Local energies of the spin-(½, 1) XXZ comb with rhombic anisotropy

Each cell n ∈ ℤ has spins aₙ and bₙ of lengths ½ and 1 (ħ = 1), and

H = Σₙ [aˣₙaˣₙ₊₁ + aʸₙaʸₙ₊₁ + 1.5 (aᶻₙaᶻₙ₊₁ + aᶻₙbᶻₙ) + aˣₙbˣₙ + aʸₙbʸₙ − 0.25 [(bˣₙ)² − (bʸₙ)²]].

Bound the ground-state energy per cell, e, by Barta's inequality with Jastrow functions.

Bounds are rounded outwards (lower ones down, upper ones and ⟨H⟩ up). Gaps come from the printed bounds.

Turning a₁, b₂, a₃, b₄, … by π about z leaves no positive off-diagonal element. The ground state is then nonnegative, so for any ψ > 0, e is an average of the local energy Hψ/ψ per cell over configurations, and at least its minimum. For spins of length s and z component m, put ψ = φ Π √binomial(2s, s + m). A step from m to m ± 1 then contributes s ∓ m in place of a square root. A pattern lists the sites in the order a₁, b₁, a₂, … and repeats. In patterns, +, 0 and − are m = 1, 0 and −1.

For φ = 1 the local energy is 0.875 on ↑+, −0.125 on ↑0, −1.625 on ↑−, 0.375 on ↑+↑0, −2.125 on ↑0↓+ and −2.875 on ↑−↓+, and a search of all patterns finds nothing lower than −2.875.

For φ = Πₙ u^((bᶻₙ)²), lowering aᶻₙ and raising aᶻₙ₊₁ multiplies φ by 1; lowering aᶻₙ and raising bᶻₙ, by u^(2bᶻₙ + 1); lowering bᶻₙ twice, by 1 (with the values before the move).

pattern | local energy | at u = 5/2
↑+ | 0.875 | 0.8750
↑0 | 0.375 − 0.5u | −0.8750
↑− | −0.625 − u⁻¹ | −1.0250
↑+↑0 | 0.625 − 0.25u | 0.0000
↑0↓+ | −1.375 − 0.5u⁻¹ − 0.25u | −2.2000
↑0↓0 | −0.875 − 0.5u | −2.1250
↑−↓+ | −1.875 − u⁻¹ | −2.2750

Each piece of the local energy depends on at most three consecutive spins, so a configuration is a path through overlapping words, and the lowest is a cycle. The table shows a few, including the lowest from a search of them all, the pattern ↑−↓+, so e ≥ −2.275.

For φ = Πₙ u^(2 aᶻₙbᶻₙ) v^((bᶻₙ)²) w^(2 bᶻₙaᶻₙ₊₁), lowering aᶻₙ and raising aᶻₙ₊₁ multiplies φ by u^(−2bᶻₙ + 2bᶻₙ₊₁) w^(−2bᶻₙ₋₁ + 2bᶻₙ); lowering aᶻₙ and raising bᶻₙ, by u^(−2bᶻₙ − 1) v^(2bᶻₙ + 1) w^(−2bᶻₙ₋₁ + 2aᶻₙ₊₁); lowering bᶻₙ twice, by u^(−4aᶻₙ) w^(−4aᶻₙ₊₁).

pattern | local energy | at u = 9/10, v = 7/4, w = 6/5
↑+ | 1.125 − 0.25u⁻²w⁻² | 0.9107
↑0 | 0.375 − 0.5u⁻¹vw | −0.7917
↑− | −0.375 − uv⁻¹w³ − 0.25u²w² | −1.5553
↑+↑0 | 0.75 − 0.125u⁻²w⁻² − 0.25u⁻¹vw⁻¹ | 0.2377
↑+↓0 | −0.625u⁻²w² − 0.25u⁻¹vw | −1.6944
↑+↓− | 0.375 − 0.5u⁻⁴w⁴ − 0.25u⁻²w² | −1.6497
↑0↓0 | −0.875 − 0.5u⁻¹vw⁻¹ | −1.6852
↑−↓+ | −1.125 − uv⁻¹w⁻³ − 0.25u²w⁻² − 0.5u⁴w⁻⁴ | −1.72145

With words of five spins, the search finds no cycle below the pattern ↑−↓+, so e ≥ −1.7215.

For φ = Πₙ u^(2 aᶻₙbᶻₙ) v^(2 aᶻₙaᶻₙ₊₁) w^((bᶻₙ)²) t^(bᶻₙbᶻₙ₊₁), lowering aᶻₙ and raising aᶻₙ₊₁ multiplies φ by u^(−2bᶻₙ + 2bᶻₙ₊₁) v^(−2aᶻₙ₋₁ + 2aᶻₙ₊₂); lowering aᶻₙ and raising bᶻₙ, by u^(−2bᶻₙ − 1) v^(−2aᶻₙ₋₁ − 2aᶻₙ₊₁) w^(2bᶻₙ + 1) t^(bᶻₙ₋₁ + bᶻₙ₊₁); lowering bᶻₙ twice, by u^(−4aᶻₙ) t^(−2bᶻₙ₋₁ − 2bᶻₙ₊₁).

pattern | local energy | at u = 7/10, v = 4/5, w = 3/2, t = 9/10
↑+ | 1.125 − 0.25u⁻²t⁻⁴ | 0.3474
↑0 | 0.375 − 0.5u⁻¹v⁻²w | −1.2991
↑− | −0.375 − uv⁻²w⁻¹t⁻² − 0.25u²t⁻⁴ | −1.4619
↑+↑0 | 0.75 − 0.125u⁻² − 0.25u⁻¹v⁻²wt² | −0.1831
↑−↓+ | −1.125 − uv²w⁻¹t² − 0.25u²t⁴ − 0.5u⁴v² | −1.52412
↑+↓0↓+ | −7/24 − (1/12)(u⁻²t⁻² + u²t⁻²) − (1/6)(u⁻² + u⁻¹wt⁻²) − (1/3)uw⁻¹t⁻¹ | −1.5059
↑+↓0↓0 | 0.125 − (5/12)u⁻² − (1/3)u⁻¹wt⁻¹ | −1.5190

With words of seven spins, the search finds no cycle below the pattern ↑−↓+, so e ≥ −1.5242.

A matrix-product state of bond dimension 32 gives e ≤ −1.4260. Each row below optimizes one factor for every product of z components of its type and of even degree. Distances count places in the order above. The factors printed above were simplified, so a row of the same type can do better. A gap is the distance to −1.4260 as a fraction of |e| ≈ 1.4260.

products | factors | e ≥ | gap | some lowest patterns | ⟨H⟩ in ψ | time
one site | 1 | −2.242 | 57% | ↑0↓0, ↑−↓+ | −0.793 | 0.01 s
pairs, distance ≤ 1 | 3 | −1.713 | 20% | ↑+↓0, ↑+↓−, ↑0↓− | −0.977 | 0.01 s
pairs, distance ≤ 2 | 5 | −1.512 | 6.0% | ↑−, ↓+, ↑−↓+ | −1.315 | 0.02 s
pairs, distance ≤ 3 | 7 | −1.502 | 5.3% | ↑−↓+, ↑+↓+↓+, ↑+↑+↓−↓− | −1.319 | 0.05 s
pairs, distance ≤ 4 | 9 | −1.492 | 4.6% | ↑−↓+, ↑+↑+↓−↓−, ↑+↓+↑−↑−↓0↓0 | −1.321 | 0.3 s
degree ≤ 4, distance ≤ 2 | 9 | −1.492 | 4.6% | ↓+, ↑+↓−, ↑0↑− | −1.309 | 0.04 s
degree ≤ 4, distance ≤ 3 | 19 | −1.473 | 3.3% | ↑0↓0, ↑−↓+, ↑0↓+↓0 | −1.329 | 0.3 s

So local energies and that state give −1.473 ≤ e ≤ −1.4260. The lower bound comes from the optimized factors of the row “degree ≤ 4, distance ≤ 3”, by a separate certificate that is not printed. For comparison, locally translation-invariant density matrices on six spins give e ≥ −1.4352 (0.3 s), a gap of 0.0092, which is 5.1 times narrower than the 0.0470 of local energies. Altogether, with those density matrices, −1.4352 ≤ e ≤ −1.4260.